Replacing the long-range repulsion in a C₉H₉ radical with one hexagon by a short-range lower bound

The molecule is C₉H₉, with the SMILES [CH2]C(=C)c1ccccc1. Its nine carbons, numbered in that order, have one π orbital each, and the nine bonds are 1–2–3, 4–5–6–7–8–9, 2–4 and 4–9. The Hamiltonian is H = −t Σ hᵢⱼ + U Σ nᵢ↑nᵢ↓ + Σ Vᵢⱼ(nᵢ − 1)(nⱼ − 1), where hᵢⱼ = Σσ (c†ᵢσ cⱼσ + h.c.) hops along a bond. Here t = 2.4 eV and U = 8 eV. The geometry is idealized as flat, with bonds of 1.4 Å, regular rings, radial bonds from the rings and 120° angles in the chains; 1–2–4–5 is trans. The last sum has each pair of atoms once. At r Å apart, Vᵢⱼ is the screened form U/(2√(1 + 0.6117r²)) rounded to 0.01 eV, which at the shortest distances gives 2.70 eV at 1.40 Å, 1.87 eV at 2.42 Å and 1.66 eV at 2.80 Å.

E₀ is the lowest energy of this finite Pariser–Parr–Pople model with nine π electrons. How much of the repulsion can a short-range model keep, while staying below it as an operator?

Bounds are rounded outwards (lower ones down, upper ones up), and the uniform repulsion W is rounded down. Errors come from the printed numbers.

Up to one-body terms the repulsion is ½Σᵢⱼ Vᵢⱼnᵢnⱼ, with Vᵢᵢ = U. Its rows for inequivalent atoms are:
atom 1: 8.00, 2.70, 1.87, 1.87, 1.31, 1.02, 0.98, 1.16, 1.66
atom 2: 2.70, 8.00, 2.70, 2.70, 1.87, 1.31, 1.16, 1.31, 1.87
atom 4: 1.87, 2.70, 1.87, 8.00, 2.70, 1.87, 1.66, 1.87, 2.70
atom 5: 1.31, 1.87, 1.66, 2.70, 8.00, 2.70, 1.87, 1.66, 1.87
atom 6: 1.02, 1.31, 1.16, 1.87, 2.70, 8.00, 2.70, 1.87, 1.66
atom 7: 0.98, 1.16, 0.98, 1.66, 1.87, 2.70, 8.00, 2.70, 1.87

Put xᵢ = nᵢ − 1, so that Σxᵢ = 0; all eigenvalues below are on such neutral vectors. If V − W is positive semidefinite on them, dropping ½x·(V − W)x can only lower the energy. This is Onsager's argument, and it leaves the repulsion W and a one-body potential. The simpler model's ground state, tried in the full H, also gives an upper bound. A uniform on-site W can be as large as V's least eigenvalue, 4.611 eV, whose charge pattern is (0.15, −0.41, 0.15, 0.57, −0.36, 0.26, −0.25, 0.26, −0.36). With W = 4.61 eV, the dropped term's mean in H's numerical ground state is spread over V's eigenvectors as follows.

eigenvalue v | ⟨x²⟩ along it | ½(v − 4.61)⟨x²⟩
4.611 | 0.6227 | 0.0003
4.828 | 0.5340 | 0.058
5.068 | 0.4761 | 0.109
5.228 | 0.4536 | 0.140
6.046 | 0.2311 | 0.166
6.623 | 0.2177 | 0.219
7.276 | 0.2171 | 0.289
9.678 | 0.0669 | 0.170

A small semidefinite program then chooses, for each of three ranges, a W that is positive semidefinite on neutral vectors and makes that mean nearly least, and V − W ⪰ 0 is checked exactly after rounding. The table has one entry of each symmetry class where some W isn't 0.

atom or pair | V | W on-site | W up to one bond | W up to two bonds
1 | 8.00 | 6.04 | 5.78 | 6.91
2 | 8.00 | 4.19 | 5.13 | 6.70
4 | 8.00 | 4.62 | 5.54 | 5.72
5 | 8.00 | 4.28 | 5.76 | 5.72
6 | 8.00 | 5.20 | 6.06 | 6.64
7 | 8.00 | 4.11 | 5.76 | 6.90
1–2 | 2.70 | 0 | 0.30 | 1.64
2–4 | 2.70 | 0 | 0.42 | 0.92
4–5 | 2.70 | 0 | 0.64 | 0.51
5–6 | 2.70 | 0 | 0.89 | 0.92
6–7 | 2.70 | 0 | 0.80 | 1.51
1–3 | 1.87 | 0 | 0 | 1.20
1–4 | 1.87 | 0 | 0 | 0.31
2–5 | 1.87 | 0 | 0 | 0.17
4–6 | 1.87 | 0 | 0 | 0.07
5–7 | 1.87 | 0 | 0 | 0.29
5–9 | 1.87 | 0 | 0 | −0.09
6–8 | 1.87 | 0 | 0 | 0.57

Each interacting model's energy is certified by Barta's inequality in Lieb's cone of spin-reflection-positive states, in about 0.1 s. The best determinant found gives −15.652 eV, which is 1.573 eV above the last row's upper bound. Errors are measured from that bound, as shares of this correlation energy.

W | largest eigenvalue of V − W | dropped term's mean in H's state | Σ⟨nᵢ↑nᵢ↓⟩ in the simpler model | E₀ ≥ | E₀ ≤ | lower bound's error
none (Hartree) | 9.68 | 7.650 | 2.12 | −26.856 | −15.244 | 612%
uniform on-site | 5.07 | 1.151 | 1.52 | −18.455 | −17.140 | 78%
on-site | 4.76 | 0.942 | 1.49 | −18.232 | −17.155 | 64%
up to one bond | 3.12 | 0.377 | 1.45 | −17.613 | −17.214 | 25%
up to two bonds | 0.77 | 0.120 | 1.42 | −17.347 | −17.223 | 7.8%
all of V | 0.00 | 0.000 | 1.41 | −17.226 | −17.225 | –

Cutting V off in the fluctuations x, while keeping the one-body potential, isn't safe. Taking U alone or U and the bonds' Vᵢⱼ as W leaves least eigenvalues of −3.39 and −3.85 eV in V − W, and gives energies of about −14.035 and −17.091 eV, both above E₀.